Lehmann's bounds on two ¹Σ⁺ levels of NC¹¹⁺ at R = 0.5 bohr

Two electrons move in the continuum around fixed nuclei: N and C are a distance R apart, where R = 0.5. In atomic units Ĥ = h₁ + h₂ + 1/r₁₂, with h = −∇²/2 − 7/r_N − 6/r_C. Energies omit the nuclear repulsion, 42/0.5 = 84. The point group is C∞v, of whose rotations about the z axis only multiples of 45° are used to sort the states. In the sector ¹Σ⁺ (totally symmetric), the levels are E₀ ≤ E₁ ≤ …, with each multiplet counted once. Enclose the lowest few together.

Energy bounds are rounded outwards (lower ones and ρ down, upper ones up), and certified gaps are rounded up. The height above E₀ and its percentage come from the printed bounds.

The states of h below −4.43 are counted by the eigenvalues above 1 of its Birman–Schwinger kernel. Expanding that in 1300 Sturmians, with a bound on the rest, shows that eigenvalue number 30 is at most 0.962, so there are only 29: 9×σ + 6×π + 3×δ + φ. Gaussian orbitals |i⟩ approximate those, and 3×σ + 2×π more allow for correlation. Bounds on their residuals prove h ≥ Σ eᵢ|i⟩⟨i| − 4.43(1 − P), where P projects on all 36. These are the main ones used below, with their radius about the centre of charge, their mean inverse distance from each kind of centre (which shows where they sit) and their e:

orbital | √⟨r²⟩ | ⟨1/r_N⟩ | ⟨1/r_C⟩ | e
1σ | 0.308 | 5.97 | 2.99 | −37.846
2σ | 0.378 | 3.42 | 5.44 | −29.113
3σ | 0.794 | 1.87 | 1.50 | −13.213
4σ | 0.69 | 2.00 | 2.04 | −11.167
5σ | 0.95 | 1.44 | 1.66 | −10.566
6σ | 1.5 | 0.97 | 0.85 | −6.767

Without repulsion a configuration has its bare energy, the sum of its e. A state with an electron outside P is only known to lie above −37.846 − 4.43 = −42.276, a ceiling on every bound from these orbitals. Bazley's projection restores part of the repulsion: by Cauchy–Schwarz, 1/r₁₂ is at least the operator that is (Q r₁₂ Q)⁻¹ on a set Q of configurations and 0 elsewhere, so that replacement lowers every level.

Alone in Q, a configuration is lifted by 1/⟨r₁₂⟩, which is less than its true ⟨1/r₁₂⟩, while the others stay at their bare energies. The lowest few are:

sector | configuration | bare | ⟨r₁₂⟩ | bare + 1/⟨r₁₂⟩ | ⟨1/r₁₂⟩
¹Σ⁺ | (1σ)² | −37.846 − 37.846 = −75.692 | 0.3652 | −72.95 | 3.75
¹Σ⁺ | 1σ 2σ | −37.846 − 29.113 = −66.959 | 0.3832 | −64.35 | 3.71
¹Σ⁺ | (2σ)² | −29.113 − 29.113 = −58.226 | 0.4404 | −55.96 | 3.34
¹Σ⁺ | 1σ 3σ | −37.846 − 13.213 = −51.059 | 0.7648 | −49.75 | 1.79
¹Σ⁺ | 1σ 4σ | −37.846 − 11.167 = −49.013 | 0.6913 | −47.57 | 2.00
¹Σ⁺ | 1σ 5σ | −37.846 − 10.566 = −48.412 | 0.9506 | −47.36 | 1.39
¹Σ⁺ | 1σ 6σ | −37.846 − 6.767 = −44.613 | 1.449 | −43.92 | 0.942

That projection supplies a ρ ≤ Eₙ. Take the lowest n Ritz functions ψ of K correlated Gaussians, with upper bounds λ and residuals r = (Ĥ − λ)ψ. If their matrix of (Ĥ − x)(Ĥ − ρ) has k negative eigenvalues, then at least k levels lie between x and ρ, so Eₙ₋ₖ > x. That is Lehmann's bound. Even with half its kinetic energy, h is certified to stay above −65. So with T the electrons' kinetic energy and any s > 0, Ĥ + c ≥ (T + s)/2 for c = 130 + s/2. Dividing the product by Ĥ + c gives a weighted bound, in which (ρ + c)μ takes the place of ‖r‖² when x is near λ, for a certified μ ≥ 2⟨r|(T + s)⁻¹|r⟩. For comparison, "one by one" estimates the gap from applying that to single functions from the top down, each taking as its ρ the better of the result for the level above and Bazley's bound on it.

¹Σ⁺ has 12·13/2 (σ⊗σ) + 8·9/2 (π⊗π) + 3·4/2 (δ⊗δ) + 1·2/2 (φ⊗φ) = 121 configurations. With Q made from the lowest orbitals:

orbitals | size of Q | E₀ ≥ | E₁ ≥ | E₂ ≥
1 | 1 | −72.954 | −66.959 | −58.226
2 | 3 | −72.771 | −64.166 | −55.750
4 | 4 | −72.752 | −64.165 | −55.746
5 | 7 | −72.690 | −64.152 | −55.745
7 | 16 | −72.668 | −64.047 | −55.628
13 | 22 | −72.659 | −64.039 | −55.622
17 | 52 | −72.636 | −64.004 | −55.585
29 | 73 | −72.631 | −64.000 | −55.581
31 | 94 | −72.515 | −63.890 | −55.450
36 | 121 | −72.386 | −63.668 | −55.263

Take n = 2, ρ = −55.27, s = 20 and c = 140. In brackets is each Ritz value's gap to its weighted lower bound, with both rounded outwards:

K | λ₀ | λ₁ | seconds
8 | −71.550 (7.094) | −62.612 (11.875) | 0.4
16 | −72.007 (1.450) | −63.151 (3.653) | 0.7
32 | −72.104 (0.255) | −63.291 (0.648) | 1.4
64 | −72.122 (0.027) | −63.314 (0.073) | 3.6
128 | −72.1240 (0.0021) | −63.3169 (0.0056) | 10
256 | −72.12414 (0.00019) | −63.31712 (0.00055) | 37

At K = 256, the certified gaps compare with the estimates from the matrix's diagonal alone:

level | ‖r‖²/(ρ − λ) | unweighted gap | μ(ρ + c)/(ρ − λ) | weighted gap | one by one
E₀ | 15.0/16.85414 ≈ 0.89 | 0.89 | 3.58×10⁻⁵·84.73/16.85414 ≈ 0.00018 | 0.00019 | 0.00031
E₁ | 16.2/8.04712 ≈ 2.0 | 2.1 | 5.11×10⁻⁵·84.73/8.04712 ≈ 0.00054 | 0.00055 | 0.00054

level | leading configurations (uncertified) | best enclosure | height above E₀
E₀ | (1σ)² 98% | [−72.12433, −72.12414] | —
E₁ | 1σ 2σ 98% | [−63.31767, −63.31712] | [8.80647, 8.80721] (±0.0042%)